Closed-form bounds for 1-phenylbutadiene in the Hubbard model

The molecule is C₁₀H₁₀, with the SMILES C=CC=Cc1ccccc1. Its 10 carbons, numbered in that order, have one π orbital each, and the 10 bonds are 1–2–…–10 and 5–10. The Hamiltonian is H = −t Σ hᵢⱼ + U Σ nᵢ↑nᵢ↓, where hᵢⱼ = Σσ (c†ᵢσ cⱼσ + h.c.) hops along a bond. Here t = 1 and U = 6, so energies are in units of t.

We bracket E₀, the lowest energy of this finite lattice model with 10 π electrons, from the bond graph and its spectrum. Working figures are rounded, while bounds come from interval arithmetic.

Bounds are rounded outwards (lower ones down, upper ones up), and working figures to the nearest. Gaps and percentages come from the printed bounds, and a percentage after “at least” is rounded down.

The graph is bipartite, with the five atoms 1, 3, 5, 7 and 9 on one sublattice and five on the other, so by Lieb's theorem the ground state has spin 0. Its adjacency matrix A has no zero eigenvalues, and the eigenvalues are ±x, where y = x² solves y⁵ − 10y⁴ + 34y³ − 48y² + 27y − 4 = 0. So x = 2.1543, 1.6504, 1.1878, 1 and 0.4736. Dropping the repulsion gives E₀ ≥ −2Σx ≥ −12.933.

At half filling the repulsion equals 3Σ(nᵢ − 1)². Give each atom all of its repulsion and half of each hop. Its d neighbours act as one orbital with hopping √d/2, so that star's lowest energy is 1.5 − √(2.25 + d). With one of degree 1, eight of degree 2 and one of degree 3, E₀ ≥ −0.3028 − 8×0.5616 − 0.7913 = −5.5869.

Langer and Mattis's bound splits H − 15 by spin, into two copies of Tσ + 1.5Σsᵢ(nᵢσ − ½), where Tσ is one spin's hopping and sᵢ = 2nᵢ,−σ − 1 = ±1 is conserved. With s the diagonal matrix of those signs, each is at least −½tr√(A² + 2.25 − 1.5(As + sA)). Changing sign on one sublattice reverses only the last term, so by concavity it can be dropped:
E₀ ≥ 15 − tr√(A² + 2.25) ≈ 15 − 2(2.6251 + 2.2302 + 1.9133 + 1.8028 + 1.5730) = −5.2888, and the certified bound is E₀ ≥ −5.289.

For upper bounds, let the two spins fill the negative levels of −A with opposite staggered potentials ±Δ. At Δ = 2.7, with ω = √(x² + Δ²), each eigenvalue ±x contributes −x²/ω to the hopping energy and Δ/ω to the total staggered moment.

x | eigenvalues | ω | x²/ω | Δ/ω
2.1543 | 2 | 3.4541 | 1.3436 | 0.7817
1.6504 | 2 | 3.1645 | 0.8607 | 0.8532
1.1878 | 2 | 2.9497 | 0.4783 | 0.9153
1.0000 | 2 | 2.8792 | 0.3473 | 0.9378
0.4736 | 2 | 2.7412 | 0.0818 | 0.9850

The hopping energy is −6.2234, and the moment per atom is m = 0.89460. Each atom's double occupancy is (1 − mᵢ²)/4, and uneven moments only lower the total, so this spin-density wave's repulsion is at most 15(1 − m²) ≈ 2.9954, and E₀ ≤ −3.227. A self-consistent unrestricted determinant reaches −3.235, with |n↑ − n↓| = 0.94 (1), 0.89 (2, 3, 4, 6, 7, 8, 9, 10) and 0.84 (5) on the atoms in brackets.

A product of singlets puts the six-electron ground state on the hexagon {5, 6, 7, 8, 9, 10} (at most −2.6485) and the two-electron one on 1–2 and 3–4 (3 − √13 = −0.6056 each). The other two bonds average to zero, so E₀ ≤ −3.859.

With the product of singlets, −5.289 ≤ E₀ ≤ −3.859, a gap of 37% of that state's binding energy from separate atoms. A Lanczos vector over 63,504 determinants reaches −4.303, so at least 31% of that gap is on the upper side. The ground state is also a trial state at any other U′, with energy E₀ + (U′ − 6)D, where D = Σ⟨nᵢ↑nᵢ↓⟩. Langer and Mattis's bound is −7.772 at U′ = 3 and −2.980 at U′ = 12.5, so (−2.980 + 4.303)/6.5 ≤ D ≤ (−4.303 + 7.772)/3. The mean double occupancy D/10 therefore lies between 0.020 and 0.116.